A donor in a prolate valley and a parabolic well

The masses along x, y and z are 1, 1 and 10. In effective atomic units H = ½p_x² + ½p_y² + 0.05p_z² + 0.45z² − 1/r. Enclose E, the second level with L_z = m = 0 and even parity under z → −z, in the 3D continuum.

Bounds are rounded outwards (lower ones down, upper ones up), and each ε up to which W ≥ 0 is proved is rounded down. Gaps and percentages come from the printed numbers.

Without the attraction the spectrum starts at E₀ = 0.15, the zero-point energy of the well.

Lowering every inverse mass to 0.1 and dropping the harmonic term leaves a Coulomb level with n = 2, so E ≥ −1/(2·0.1·2²) ≥ −1.2500.

To prove E ≥ ε, show that H − ε has at most one negative eigenvalue. For a share t of the kinetic energy, write H − ε = [t(p² + λ²)/2 − 1/r] + W. The bracket is diagonal in the Sturmians, which are Coulomb functions with the common exponent λ and ⟨1/r⟩ = 1. Its entries are tλn − 1, with n = radial nodes + ℓ + 1, so only the first few are negative. W is a sum of squares ‖Xψ‖². Projecting each Xψ on a few Sturmians can only lower it, and leaves a finite matrix (Bazley–Fox).

Take t = 0.1, λ = 3.5 and ε = −0.6126, so that W = 0.45(p_x² + p_y²) + 0.45z² + 0.0001. Drop the last term, which is positive. Let c₁ to c₈ be ψ's coefficients on (nℓ) = 1s, 2s, 3s, 3d, 4s, 4d, 5s, 5d. The bracket is nonnegative on all others, and on these it gives
  −0.65c₁² − 0.3c₂² + 0.05c₃² + 0.05c₄² + 0.4c₅² + 0.4c₆² + 0.75c₇² + 0.75c₈².
Projected on n ≤ 3, the term in p_x² + p_y² adds
  0.9450(c₁ + (√2/3)c₂ − (√3/3)c₃ + (√6/3)c₄ − (1/3)c₅ + (1/3)c₆)²
  + 1.050(c₂ − (√2/2)c₅ + (√2/2)c₆)².
The term in z² adds
  0.01050(c₁ − (3√2/2)c₂ + √3 c₃ + √6 c₄ − (1/2)c₅ − c₆)²
  + 0.02624(c₂ − √6 c₃ − (4√3/5)c₄ + (3√2/2)c₅ + (9√2/5)c₆ − (√10/5)c₇ − (2√7/5)c₈)².
The sum has the diagonal 0.306, 1.03, 0.554, 0.793, 1.15, 1.21, 0.760, 0.779. Eliminating c₈ down to c₁ gives the pivots 0.779, 0.760, 1.20, 0.945, 0.688, 0.295, 0.0081, −0.608. With only one negative pivot, E ≥ −0.6126.

Now every square is projected on n ≤ N + 1 and ℓ ≤ max ℓ + 1. The upper bound is Rayleigh–Ritz's on n ≤ N, with its own λ, and both are checked in interval arithmetic.
N | max ℓ | functions | λ | t | lower | upper | gap/binding | seconds, given λ
2 | 1 | 2 | 3.5 | 0.099 | −0.62 | 0.95 | 8.1 | 0.03
3 | 2 | 4 | 3.5 | 0.093 | −0.57 | 0.53 | 5.7 | 0.02
5 | 4 | 9 | 2.5 | 0.099 | −0.34 | 0.20 | 2.8 | 0.02
7 | 6 | 16 | 2.5 | 0.077 | −0.23 | 0.07 | 1.5 | 0.02
10 | 9 | 30 | 2.5 | 0.057 | −0.122 | 0.004 | 0.65 | 0.03
14 | 13 | 56 | 3 | 0.035 | −0.067 | −0.026 | 0.21 | 0.04
20 | 17 | 108 | 3 | 0.033 | −0.0490 | −0.0375 | 0.059 | 0.04
28 | 21 | 198 | 4 | 0.02 | −0.0458 | −0.0419 | 0.020 | 0.07
40 | 27 | 378 | 5 | 0.013 | −0.04498 | −0.04405 | 0.0048 | 0.2
55 | 35 | 684 | 6 | 0.0099 | −0.04481 | −0.04465 | 8.2e-4 | 0.6
The binding energy obeys 0.19465 ≤ E₀ − E ≤ 0.19481, and relative gaps use its lower end. The earlier lower bounds fall short of the best upper one by 619% (heaviest mass) and 292% (the worked projection).

At N = 28 and ε = −0.0458, W = 0.49(p_x² + p_y²) + 0.04|p_z − 3iz|² + 0.09z² + 0.0058. Without the term in p_x² + p_y², the bound is −4.1; without |p_z − 3iz|², the bound is −0.40; without z², the bound is −0.067.

Keeping only the lowest angular momenta, at N = 28 and the same λ, with t searched afresh:
max ℓ | its weight in ψ at N = 55 (uncertified) | lower | upper
0 | 0.3593 | −0.50 | 0.77
2 | 0.2834 | −0.21 | 0.27
4 | 0.1598 | −0.117 | 0.11
6 | 0.0882 | −0.069 | 0.034
8 | 0.0487 | −0.058 | 0.001

At N = 28 and λ = 4, a small t leaves more Sturmians with tλn < 1, and a large t makes W ≥ 0 fail sooner:
t | 1/(tλ) | W ≥ 0 is proved up to ε = | lower
0.002 | 125 | 0.1310 | none found
0.005 | 50.0 | 0.1025 | none found
0.01 | 25.0 | 0.0550 | −0.89
0.02 | 12.5 | −0.0400 | −0.0458
0.04 | 6.25 | −0.2300 | −0.231

The best Ritz function's moments (uncertified) are ⟨1/r⟩ ≈ 0.472, ⟨x² + y²⟩ ≈ 16.9, ⟨z²⟩ ≈ 0.212, ⟨p_x² + p_y²⟩ ≈ 0.415 and ⟨p_z²⟩ ≈ 2.47.

Other levels, bounded the same way:
sector | level | lower | upper | level − E ≥ | ≤
m = 1, even in z | 1 | −0.05881 | −0.05848 | −0.01416 | −0.01367
m = 0, even in z | 1 | −0.88988 | −0.88985 | −0.84523 | −0.84504

Varying the coefficient of z²:
coefficient of z² | E₀ | binding at least | at most
0.072 | 0.06 | 0.26810 | 0.26815
0.288 | 0.12 | 0.20693 | 0.20722
0.45 | 0.15 | 0.19465 | 0.19481
1.152 | 0.24 | 0.1800 | 0.1863